Quantum Max Cut on a graph with 11 vertices and 19 edges

On 11 qubits, hᵢⱼ = (1 − SWAPᵢⱼ)/2 projects on a singlet. Bound the top eigenvalue λ of Σ hᵢⱼ over the 19 edges 1–2, 1–5, 1–11, 2–3, 2–9, 3–4, 3–6, 4–5, 4–7, 4–8, 5–6, 6–7, 6–10, 7–8, 7–10, 8–9, 8–11, 9–10, 10–11.

Bounds are rounded outwards (lower ones down, upper ones up). Percentages come from the printed bounds, and the share of λ that the matching achieves is rounded down.

Any state's score bounds λ from below. A maximum cut, {1,2,4,6,8,10} | {3,5,7,9,11}, misses 1–2, 4–8, 6–10, and scores 16/2 as a product state. Singlets on the matching 1–11, 2–9, 3–6, 4–8, 7–10 leave 1/4 on the other edges, and score 5 + 14/4 = 8.5.

From above, a star of d edges has Σh ≤ (d+1)/2, so the positive parts of 2⟨h⟩ − 1 form a fractional matching. Its dual, yᵢ + yⱼ ≥ 1 with y = 1/2 on every vertex, gives λ ≤ (19 + 5.5)/2 = 12.25.

Squares of Hermitian operators are nonnegative, and expand by h² = h and {hᵢⱼ, hᵢₖ} = (hᵢⱼ + hᵢₖ − hⱼₖ)/2. Images are under the 8 symmetries generated by (4 6)(8 10), (1 2)(3 5)(9 11) and (3 9)(4 8)(5 11)(6 10).
  (8 − 5h₁,₂ − 3(h₁,₅ + h₁,₁₁))² = 64 − 40h₁,₂ − 27(h₁,₅ + h₁,₁₁) − 7.5(h₂,₅ + h₂,₁₁) − 4.5h₅,₁₁, weight 1, 2 images
  (9 − 3h₁,₅ − 5(h₄,₅ + h₅,₆))² = 81 − 30h₁,₅ − 45(h₄,₅ + h₅,₆) − 7.5(h₁,₄ + h₁,₆) − 12.5h₄,₆, weight 2, 4 images
  (3 − 2(h₄,₇ + h₄,₈ + h₇,₈))² = 9 − 6(h₄,₇ + h₄,₈ + h₇,₈), weight 15, 2 images
The weighted sum is ≥ 0, with constant 2×64 + 4×2×81 + 2×15×9 = 1046. Dropping non-edges, each coefficient of −h should reach 90:
  1–2: 2×40 = 80, short by 10
  1–5, 1–11, 2–3, 2–9: 27 + 2×30 = 87, short by 3 each
  8 edges like 3–4: 2×45 = 90
  4–7, 6–7, 7–8, 7–10: 15×6 = 90
  4–8, 6–10: 15×6 = 90
Since h ≤ 1, λ ≤ (1046 + 22)/90 < 11.8667.

Diagonalization certifies 10.4102 ≤ λ ≤ 10.4103. Measured from the lower end, the stars are 18% off and these squares 14%. At level k of a hierarchy, a semidefinite program finds the best sum of squares of degree-k polynomials in Paulis or swaps:
  Pauli level 1 (15 moments): λ ≤ 14.8491, 43% off
  swap level 1 (183 moments): λ ≤ 10.9685, 5.4% off
  Pauli level 2 (183 moments, 0.1 s): λ ≤ 10.7175, 3.0% off
  swap level 1 plus products of two edges (763 moments, 1 s): λ ≤ 10.4356, 0.24% off

Uncertified ⟨h⟩ at swap level 1 (in brackets, the top eigenstate), for one edge of each symmetry class: 0.58 (0.15) on 1–2, 0.60 (0.64) on 1–5, 0.64 (0.64) on 3–4, 0.54 (0.58) on 4–7, 0.35 (0.13) on 4–8. The relaxation puts 17.819 on the 55 pairs within {1…11}, where a total spin ≥ 1/2 allows (11 − 1)(11 + 3)/8 = 17.5. That constraint alone gives 10.8368, closing 24% of the gap.

Total spin 11/2 scores 0. For each lower total spin S, the top eigenvalue, and its bound from swap level 1 with ⟨hS²⟩ = S(S+1)⟨h⟩ imposed:
  S = 9/2, irrep [10,1], dimension 11 − 1 = 10: x/2 ≈ 3.118, where x² − 8x + 11 = 0; bound 3.297
  S = 7/2, irrep [9,2], dimension 55 − 11 = 44: 5.944; bound 6.182
  S = 5/2, irrep [8,3], dimension 165 − 55 = 110: 7.903; bound 8.385
  S = 3/2, irrep [7,4], dimension 330 − 165 = 165: 9.596; bound 9.938
  S = 1/2, irrep [6,5], dimension 462 − 330 = 132: 10.410; bound 10.836
Only S = 1/2 has a bound reaching λ.

By the printed squares alone, the matching achieves 8.5/11.8667 ≥ 71.6% of λ. With an integral matching the star formula would read (19 + 5)/2 = 12, and the squares prove that too.